Casimir bounds for spins 2 on a triangular bipyramid

All 5 sites have spin s = 2. H = Σ J Sᵢ·Sⱼ over 9 bonds:
J = 1 on 1–2, 1–3, 1–4, 2–3, 2–4, 3–4
J = −1 on 1–5, 2–5, 3–5
Bound E₀, the lowest of its 3125 energies, by splitting H into solvable pieces.

Bounds are rounded outwards (lower ones down, upper ones up). Gaps, the slack and its shares come from the printed numbers.

If H is a sum of pieces, E₀ is at least the sum of their lowest eigenvalues. S(A) sums the spins on the sites A, so S(A)² = Σ s(s+1) + 2Σ Sᵢ·Sⱼ. Two such spins of sizes a and b, coupled to c (written a ⊗ b → c), have S(A)·S(B) = [c(c+1) − a(a+1) − b(b+1)]/2. Images are under the 6 symmetries generated by (2 3) and (1 2).

Minimizing each bond, E₀ ≥ −6×2×(2 + 1) − 3×2×2 = −48. That would need S₁·S(2,3,4) = −3×6 = −18, below its minimum −14.

A star is a site with some of its neighbours. A linear program shares the couplings among stars:
  0.5 S₁·S(2,3,4) ≥ −0.5×2×(6 + 1) = −7; likewise S₂·S(1,3,4) and S₃·S(1,2,4)
  0.5 S₄·S(1,2,3) ≥ −0.5×2×(6 + 1) = −7
  −S₁·S₅ ≥ −2×2 = −4; likewise S₂·S₅ and S₃·S₅
Pairs in several pieces get their full J: 2×0.5 = 1 on 1–2, 1–4 (and pairs equivalent by symmetry). So E₀ ≥ −3×7 − 7 − 3×4 = −40. No weights do better: ⟨Sᵢ·Sⱼ⟩ = −14/3 on 1–2, 1–3, 1–4, 2–3, 2–4, 3–4; 4 on 1–5, 2–5, 3–5 obeys all such inequalities at this energy. But it makes S(1,2,3,4)² = 24 + 2×(−6×14/3) = −32, below its minimum 0.

Adding triangles and tetrahedra:
  0.5 S(1,2,3,4)² ≥ 0
  −S₁·S₅ ≥ −2×2 = −4; likewise S₂·S₅ and S₃·S₅
Subtract the squares' s(s+1) terms, 2×6 = 12. So E₀ ≥ −3×4 − 12 = −24. Bicliques such as S(1,2)·S(3,4,5) gain nothing.

S(A)², S(B)² and S(A)·S(B) commute, so mixed pieces are solvable too, bonded or not:
  S₄·S(1,2,3) + 0.25 S(1,2,3)² is least at 2 ⊗ 4 → 2: (−10) + 0.25×20 = −5
  −S₅·S(1,2,3) + 0.25 S(1,2,3)² is least at 2 ⊗ 4 → 6: −8 + 0.25×20 = −3
Pairs in several pieces get their full J: 2×0.5 = 1 on 1–2. Subtract the squares' s(s+1) terms, 1.5×6 = 9. So E₀ ≥ −5 − 3 − 9 = −17.

Any state's mean energy bounds E₀ from above. A collinear state with 4 down frustrates 1–2, 1–3, 2–3 and gives −6×4 + 3×4 = −12. In a coupled state Sᵢ acts as gᵢS(A) (projection theorem), with g = 1 at first. Joining A to B adds the energy K times the product S(A)·S(B), where K = Σ J gᵢgⱼ over the bonds between them:
  Align S(2,3) to 4: g = 1/2, inner bonds 1×4 = 4.
  S₁ with S(2,3), 2 ⊗ 4 → 4: product (20 − 6 − 20)/2 = −3, K = 2×1×(1/2) = 1, energy −3; g scales by (6 − 3)/20 = 3/20 and 17/20.
  S(1,2,3) with S₅, 4 ⊗ 2 → 6: product (42 − 20 − 6)/2 = 8, K = −1×(3/20) − 2×1×(17/40) = −1, energy −8; g scales by (20 + 8)/42 = 2/3 and 1/3.
  S(1,2,3,5) with S₄, 6 ⊗ 2 → 4: product (20 − 42 − 6)/2 = −14, K = 1×(1/10) + 2×1×(17/60) = 2/3, energy −28/3.
So E₀ ≤ 4 − 3 − 8 − 28/3 = −49/3, with S = 4.

method | certified E₀ | relative gap to −16.558
9 bonds | ≥ −48.000 | 190%
+ 41 stars | ≥ −40.000 | 142%
+ 9 triangles and tetrahedra | ≥ −24.000 | 45%
+ 13 bicliques | ≥ −24.000 | 45%
2 pieces as above | ≥ −17.000 | 2.7%
SDP, ⟨O†O⟩ ≥ 0 for O linear in the spins (4 moments, <0.1 s) | ≥ −21.001 | 27%
SDP, O quadratic (20 moments, <0.1 s) | ≥ −16.642 | 0.51%
collinear | ≤ −12.000 | 28%
coupled | ≤ −16.333 | 1.4%
diagonalization (blocks ≤ 70, <0.1 s) | −16.559 to −16.558 | 0

Uncertified ⟨Sᵢ·Sⱼ⟩, averaged over images, in one of the degenerate ground states (coupled state in brackets): 0.33 (0.33) on 1–2, −3.24 (−3.11) on 1–4, 2.62 (2.67) on 1–5. The last split's slack, −16.558 + 17 = 0.442, divides among its pieces by how far their means in that state (from unrounded correlations) exceed their minima:
piece | mean | minimum | share with images
S₄·S(1,2,3) + 0.25 S(1,2,3)² | −4.705 | −5 | 67%
−S₅·S(1,2,3) + 0.25 S(1,2,3)² | −2.853 | −3 | 33%

Diagonalization finds S = 4 for the ground state. It puts other total spins, led by 3, above −16.436, so at least 0.122 higher.